15 + 1 unequal charges on the sphere S⁵ with the logarithmic repulsion −ln r

16 classical particles lie on the unit sphere in ℝ⁶: 15 of kind A with charge q = 1 and 1 of kind B with charge q = 4. A pair at chord distance r has the energy qq′ times −ln r. Enclose the lowest total energy E₀.

Bounds are rounded outwards (lower ones down, upper ones up). Unless stated otherwise, gaps come from the printed bounds.

With t = x·y = 1 − r²/2, two unit charges have f(t) = −½ ln(2 − 2t). The zonal polynomials of S⁵ are P₁ = t, P₂ = (6t² − 1)/5, P₃ = (8t³ − 3t)/5, P₄ = (80t⁴ − 48t² + 3)/35, … By the addition theorem, Σ_ij z_i z_j P_k(t_ij) ≥ 0 for any weights z.

First take z = q. Then any h = Σ c_k P_k ≤ f with c₁, c₂, … ≥ 0 gives E₀ ≥ [361c₀ − 31h(1)]/2, as Σq = 19 and Σq² = 31. That is the Delsarte–Yudin problem for M = 361/31 ≈ 11.645 equal particles. If their low multipoles vanished, a particle's partners would have Σ t^j = M⟨t^j⟩ − 1, with the uniform average ⟨t^j⟩, that is −1, 0.9409, −1, … The best h of degree m touches f at the nodes t of their Gauss or Radau rule, with weights w, and proves 15.5 Σ w f. The table uses the unrounded t and w.
m | t (w) | f(t) | lower bound
1 | −0.094 (10.65) | −0.3915 | −64.60
2 | −1 (0.94), −0.006 (9.7) | −0.6931, −0.3496 | −62.70

A single h touches f at the same t for all pairs, whatever their charges. Instead give pairs of the kinds a and b their own h_ab = c_ab + Σ G_k[a, b] P_k ≤ f. If the matrices G_k are positive semidefinite, each multipole term T_k = ½ Σ_ij q_i q_j G_k[a_i, a_j] P_k(t_ij) is nonnegative, and E is a constant plus Σ_pairs qq′(f − h_ab) + Σ T_k. A certificate of degree 3, checked in interval arithmetic, is
h_AA = −0.30442 + 0.547 P₁ + 0.2156 P₂ + 0.0675 P₃
h_AB = −0.333 + 0.4546 P₁ + 0.0832 P₂ − 0.0112 P₃
The lone B has no pair of its own, and G_k[B, B] = 0.3779, 0.0322, 0.0019. The G_k pass an exact positivity test, with determinants 5.0×10⁻⁵, 2.0×10⁻⁵, 2.8×10⁻⁶. The constant is qq′c_ab for each pair, less ½q² Σ_k G_k[a, a] for each particle:
E₀ ≥ 105 × (−0.30442) + 60 × (−0.333) − 7.5 × 0.8301 − 8 × 0.412 = −61.46585.

Semidefinite programs give the best certificates. The middle columns are the dual optimum's nearest shell with at least 0.05 partners, as t (partners), and are uncertified.
degree | A around A | A around B | lower bound | seconds
1 | −0.019 (14) | −0.222 (15) | −64.17 | 0.07
2 | 0.11 (12.42) | −0.229 (15) | −62.043 | 0.1
3 | 0.182 (10.39) | −0.181 (14.25) | −61.462 | 0.1
4 | 0.182 (10.39) | −0.181 (14.25) | −61.462 | 0.1
7 | 0.182 (10.39) | −0.181 (14.25) | −61.462 | 0.1
14 | 0.182 (10.39) | −0.181 (14.25) | −61.462 | 0.4

The best of 800 numerical descents has its nearest pairs in these ranges (up to four in a row).
pairs | t (partners) | energy of all such pairs
A around A | 0.37 to −0.1 (10.67), −0.27 (0.53), −0.36 to −0.4 (0.8), −0.48 (0.13) | −34.8550
A around B | −0.17 (14), −1 (1) | −26.4969
So −61.462 ≤ E₀ ≤ −61.351. Relative to the correlation energy (the 13.23 saved over random positions), the gap is 10% with a single h of degree 2, and with matrices 21% at degree 1, 5.2% at 2, 0.84% at 3, 0.84% at 4, 0.84% at 7 and 0.84% at 14.

From unrounded values, the last gap comes from f − h on AA pairs (74%), T₂ (15%), T₃ (10%) and other terms, each no larger (1% in all). In the degree-14 certificate, the top eigenvectors of G₁, G₂, …, times the charges, weight a B 3.32, 1.54, −0.66 times as much as an A, against the charge ratio 4.